Ground state of 12 particles with the Riesz repulsion 1/r² in a 2D quartic trap

12 identical classical particles move in 2 dimensions, each with the energy U = ρ⁴/4 at distance ρ from the centre. Each of the 66 pairs adds v = 1/r², with r the straight-line distance. Enclose the lowest energy E₀ over all configurations.

Bounds, including the cost of any other n, are rounded outwards (lower ones down, upper ones up). Gaps come from the printed bounds.

The tangent in r² at r = 1.93 gives v ≥ 0.53692 − 0.072073r² (rounded outwards). As Σ_pairs r² ≤ 12 Σρ², each particle is left with U − 0.864876ρ² ≥ −0.74802, and E₀ ≥ 26.4. A regular 12-gon at ρ = 1.51 has the distances 0.782, 1.51, 2.135, 2.615, 2.917, 3.02. Unrounded, they give v = 1.637, 0.4386, 0.2193, 0.1462, 0.1175, 0.1096, with U = 1.29971, so E₀ ≤ 46.96.

The best of 600 numerical descents (3 mirror lines), with its particles grouped by ρ, and with distances and energies from the unrounded positions:
particles | ρ | azimuths φ (°) | nearest r | ΣU | Σv within
3 | 0.639 | 60 180 300 | 1.032 | 0.1250 | 2.4496
9 | 1.5 to 1.6 | 0 39 81 120 159 201 240 279 321 | 1.03 to 1.05 | 13.6811 | 12.1908
Pairs between rows add 12.9717. The total, verified and rounded up, gives E₀ ≤ 41.4182.

Let K(x, x′) = Σ_m K_m(ρ, ρ′) cos m(φ − φ′). If each K_m is a positive semidefinite form in a few functions of ρ, then Σ_ij K, with i = j included, is a sum of squares. Subtracting it and sharing the one-body terms among the pairs gives E₀ ≥ 66 min [v − 2K(x, x′) + W(x) + W(x′)] with W = [U − K(x, x)]/11. With functions adapted to the trial configuration above, a semidefinite program picks K at sampled positions, and the minimum is then bounded rigorously on small cells, and far out by the growth of U. Its dual, the relaxed optimum, is a pair distribution that no configuration need have. The table gives its (uncertified) particle count and mean ρ in zones cut midway between the rows above. Gaps are relative to 12a|v′(a)| = 22.6, with a = 1.03 the median nearest distance.
functions for m = 0, 1, … | relaxed optimum | lower bound | gap | seconds
3 1 1 1 | 0.81 at 0.66, 11.19 at 1.3 | 34.85 | 29% | 5.0
4 2 2 1 1 | 1.96 at 0.62, 10.04 at 1.49 | 38.59 | 13% | 6.0
5 3 3 2 2 1 1 1 | 2.8 at 0.65, 9.2 at 1.55 | 41.084 | 1.5% | 6.1
6 5 4 4 3 3 2 2 2 1 1 1 | 2.97 at 0.64, 9.03 at 1.57 | 41.4014 | 0.074% | 10
8 7 6 6 5 5 4 4 3 3 3 2 2 2 1 1 | 3 at 0.64, 9 at 1.57 | 41.4090 | 0.041% | 13

A harmonic costs nothing on a thin ring where its own sum vanishes. On the trial's largest row, the unrounded angles give Σ_ij cos m(φ − φ′) = 0, 0, 0.05, 0, 0, 0.17, 0, 0, 80.19, 0, 0, 0.78, 0, 0 for m = 1 to 14. Most of the best kernel's gap of 0.0092 is lost in passing from sampled positions to whole cells.

The number n of particles with ρ < 1.0625 is 3 in the trial and 3 in the best kernel's relaxed optimum. Once n is fixed, pairs with two, one or no particles there can have separate minima. For n = 3 a new kernel gives 3 × 0.6344 + 27 × 0.6318996 + 36 × 0.6235195 ≥ 41.4111. One more kernel is made for n = 0 to 2 together and one for n = 4 to 12 together (34 s in all), and each n takes the best bound from any kernel, the earlier ones included:
n | E, at least
0 | 42.3735
1 | 42.0780
2 | 41.7081
3 | 41.4111
4 | 41.7335
5 | 42.1285
6 to 12 | 42.5318
Every ground state thus has n = 3, and any other n costs at least 0.28 more. In all, 41.4111 ≤ E₀ ≤ 41.4182, a gap of 0.031% against the tangent's 66%.